The mean radius and inner probability of a valence electron in Hellmann's pseudopotential, for l = 2

One particle moves in the 3D continuum with H = −½∇² + V, where V = −1/r + exp(−r)/r. Its lowest state with angular momentum l = 2 is ψ, with energy E₀. Enclose the mean radius ⟨r⟩ and the inner probability P that r < 11, using trial functions that are r² exp(−κr) times a polynomial of n terms. Bounds are rounded outwards. Widths are taken from the printed bounds; other table entries, intermediate steps and diagnostics use unrounded values.

The bound τ is rounded up, except where it multiplies another number. The table's energies E are rounded up too.

The core term is positive, so V ≥ −1/r, and the second l = 2 level is at least that Coulomb problem's, β = −1/32.

Take the radial trial function φ = g = r² exp(−r/3). Averages over the density g²r² are [rᵏ exp(−μr)] = (8/98415)(k + 6)!/(2/3 + μ)^(k + 7). Hφ = hg, with h = −1/18 + exp(−r)/r. So E = [h] = −1/18 + 64/140625 = −15497/281250 ≈ −0.055100, and [h²] = 1/324 − 64/1265625 + 1/69120 = 219623/72000000 ≈ 0.00305032, which before rounding leaves the variance σ² ≈ 1.4260×10⁻⁵. By Temple and Eckart, φ's angle to ψ has tan θ ≤ τ = σ/(β − E) = 0.0037763/0.023850 ≈ 0.15834.

A small angle alone does not bound an unbounded A. But expanding ⟨ψ|A|φ⟩ about either state shows that their means differ by at most τ(Δ + Δ_ψ), where Δ and Δ_ψ are the standard deviations of A in φ and ψ. For A = r, φ has ⟨A⟩ = 21/2 = 10.5 and ⟨A²⟩ = 126, so Δ = 3.969. The gap limits ψ's spread: Aψ's excited part has the energy ½⟨A′²⟩, so Δ_ψ² ≤ ⟨A′²⟩/(2(β − E)) ≤ 4.579². So ⟨A⟩ ≤ 10.50 + 0.1583×(3.969 + 4.579) ≈ 11.86. From below, A ≥ 0 is enough (Weinhold): ⟨A⟩ ≥ ⟨ψ|A|φ⟩²/10.50 ≥ (10.50 − 0.1583×3.969)²/(10.50(1 + τ²)) ≈ 9.053.

In φ, P = 1 − (4029767/6561) exp(−22/3) ≈ 0.5987 = sin²(0.8847). A projector's angle changes by at most θ ≤ 0.1571, so P lies in [0.442, 0.746].

Each row takes the round κ with the least τ, in a range set by a numerical estimate of ⟨r⟩, with round coefficients up to n = 2 and Ritz vectors beyond, all evaluated in exact rationals. The times leave out the search:
n | κ | ms | E | σ | τ | ⟨r⟩ in φ | in ψ | P in φ | in ψ
1 | 1/3 | 0.2 | −0.0551004 | 0.00378 | 0.159 | 10.50 | [9.0, 11.9] | 0.5987 | [0.442, 0.746]
2 | 3/8 | 1 | −0.0551130 | 0.00205 | 0.0858 | 10.67 | [9.9, 11.4] | 0.5804 | [0.495, 0.664]
3 | no smaller τ found | – | – | – | – | – | – | – | –
4 | 2/5 | 3 | −0.0551339 | 0.00136 | 0.0568 | 10.64 | [10.16, 11.13] | 0.5859 | [0.529, 0.642]
6 | 1/2 | 6 | −0.0551350 | 0.000219 | 0.00916 | 10.64 | [10.56, 10.72] | 0.5856 | [0.576, 0.595]
8 | 1/2 | 8 | −0.0551353 | 1.82×10⁻⁵ | 0.000763 | 10.640 | [10.634, 10.647] | 0.5854 | [0.5846, 0.5862]
12 | 2/5 | 17 | −0.0551353 | 1.37×10⁻⁵ | 0.000572 | 10.6404 | [10.6358, 10.6453] | 0.5854 | [0.5848, 0.5860]

The last intervals are 0.089% and 0.20% of their middles wide. Finite differences (uncertified) give ⟨r⟩ = 10.64 and P = 0.5854, and the rest of the spectrum from −0.031, so β keeps 99% of the gap. The worked φ's true tan θ is 0.020, against 0.16. For ⟨r⟩, the true Δ_ψ is 3.98, against the last row's bound of 4.58.